Stability against breakup of d μ⁺ π⁻ μ⁻

Four point charges move in continuous three-dimensional space, with H = Σ pᵢ²/2mᵢ + Σᵢ<ⱼ qᵢqⱼ/rᵢⱼ and ħ = 1. Particles 1 to 4 are d, π⁻, μ⁺, μ⁻, with charges +1, −1, +1, −1 and masses 17.75, 1.321, 1, 1 in muon masses, so that energies are in muonic hartree. Only Coulomb forces act, and nothing decays. E is the bottom of the spectrum, at zero total momentum. Labels such as 12 name groups of particles. Is there a bound state, and by how much?

All bounds are rounded outwards (lower ones down, upper ones up), with T and the required −V rounded up. Percentages come from the printed numbers and, except the first trial function's, are rounded down.

By the HVZ theorem the continuum starts at the lowest breakup into two fragments. A trial energy proves binding only against lower bounds on those. A fragment with no attraction counts as 0, and a pair with attraction −g/r and ν = 1/mᵢ + 1/mⱼ has −g²/(2ν). Triples are bounded below by a verified local energy (Barta) or by their pairs. Upper bounds come from Gaussians or from their own breakups. Rounded outwards:
12 (d π⁻): g = 1, ν = 1/17.75 + 1/1.321, energy [−0.61475, −0.61474]
14 (d μ⁻): g = 1, ν = 1/17.75 + 1, energy [−0.47334, −0.47333]
23 (π⁻ μ⁺): g = 1, ν = 1/1.321 + 1, energy [−0.28458, −0.28457]
34 (μ⁺ μ⁻): g = 1, ν = 2, energy −0.25
123 (d π⁻ μ⁺): [−0.61565, −0.61474], not shown to be below its pair 12
124 (d π⁻ μ⁻): [−0.61582, −0.61474], not shown to be below its pair 12
134 (d μ⁺ μ⁻): [−0.47410, −0.47333], not shown to be below its pair 14
234 (π⁻ μ⁺ μ⁻): [−0.28823, −0.28628], at least 0.59% below its pair 23

The breakups are:
fragments | their charges | energy
12 + 34 | 0, 0 | [−0.86475, −0.86474]
14 + 23 | 0, 0 | [−0.75792, −0.75790]
124 + 3 | −1, +1 | [−0.61582, −0.61474]
123 + 4 | +1, −1 | [−0.61565, −0.61474]
134 + 2 | +1, −1 | [−0.47410, −0.47333]
234 + 1 | −1, +1 | [−0.28823, −0.28628]
13 + 24 | +2, −2 | 0
The lowest is 12 + 34.

A first trial function is exp(−Σ aᵢⱼrᵢⱼ²), with a₁₂ = 0.43, a₁₄ = 0.0017, a₂₃ = 6.2×10⁻⁴, a₃₄ = 0.070 and the rest zero. Its kinetic energy is (3/2)Σaν ≈ (3/2)(0.43 × 0.8133 + 0.0017 × 1.056 + 6.2×10⁻⁴ × 1.757 + 0.070 × 2) ≈ 0.739. Each ⟨1/r⟩ is √(8/(πΩ)), where Ω is the pair's resistance in a network of conductances aᵢⱼ: Ω₁₂ = 2.323, Ω₁₃ = 438.8, Ω₁₄ = 432.2, Ω₂₃ = 439.9, Ω₂₄ = 433.3, Ω₃₄ = 14.19. The potential energy is −1.047 + 0.07618 − 0.07676 − 0.07608 + 0.07666 − 0.4236 ≈ −1.471. The total, about −0.732, is 15% short of −0.86475.

Sums of such Gaussians, with every aᵢⱼ locally optimized as a random search adds terms, under a growing cap on their widths, give in ball arithmetic the upper bounds U. Margins are relative, and rounded down.
Gaussians | U | margin below −0.86475 | seconds
1 | −0.731 | −15.5% | 0.07
3 | −0.835 | −3.45% | 0.2
8 | −0.860 | −0.550% | 0.6
20 | −0.86406 | −0.0798% | 1.4
60 | −0.86820 | 0.398% | 3.1
200 | −0.86893 | 0.483% | 12
With one Gaussian, this search didn't improve on the function above.

U first passes −0.86475 with 60 Gaussians. The system is bound, by at least 0.00418. A separate splitting of H into triples gives E ≥ −0.9741, so the binding energy is at most 0.110.

In the last trial state (⟨1/r⟩ is rounded so as to raise the energy, and ⟨r⟩ is uncertified):
pairs | qᵢqⱼ | ⟨1/r⟩ | ⟨r⟩ | ⟨r⟩ of the pair alone
12 | −1 | 1.1428 | 1.37 | 1.22
13 | +1 | 0.26684 | 5.70 | –
14 | −1 | 0.37065 | 5.34 | 1.58
23 | −1 | 0.28902 | 5.74 | 2.64
24 | +1 | 0.28033 | 5.66 | –
34 | −1 | 0.48250 | 3.08 | 3.00
Its potential energy is thus V ≤ −1.7378, and its kinetic energy is found to be T ≤ 0.75902/m₁ + 0.67998/m₂ + 0.13595/m₃ + 0.17549/m₄. For other masses the same state, best dilated, gives E ≤ −V²/(4T). That proves binding if it's below each breakup whose fragments don't have opposite charges, since a 1/r tail binds any that do. For example:
change | T | E ≤ | those breakups ≥ | verdict
m₁ × 0.8 | 0.87964 | −0.8582 | −0.8543 (12 + 34) | bound
m₁ × 1.25 | 0.86040 | −0.8774 | −0.8734 (12 + 34) | bound
m₂ × 0.8 | 0.99764 | −0.7567 | −0.7488 (12 + 34) | bound
m₂ × 1.25 | 0.76600 | −0.9856 | −1.0054 (12 + 34) | undecided
m₃ × 0.8 | 0.90294 | −0.8361 | −0.8370 (12 + 34) | undecided
m₃ × 1.25 | 0.84176 | −0.8969 | −0.8926 (12 + 34) | bound
m₄ × 0.8 | 0.91283 | −0.8270 | −0.8370 (12 + 34) | undecided
m₄ × 1.25 | 0.83386 | −0.9054 | −0.8926 (12 + 34) | bound
At the original masses it's enough that −V ≥ 1.7337 > √(4 × 0.86895 × 0.86475). The repulsions add up to at most 0.5472 and can only raise thresholds, so they could all be 0.74% stronger.

Suppose that only one level of the trial state's symmetry lay below ρ = −0.86475, which isn't proved. With the state's variance of 0.0296 and ρ − U ≥ 0.00418, Temple's inequality would give E ≥ −0.868935 − 0.0296/0.00418 ≥ −7.96, no better than −0.9741. A further calculation, which weights the residual by the inverse kinetic energy (Lehmann and Goerisch), would give −0.8866. Without the hypothesis, this shows only that some level lies between that value and ρ.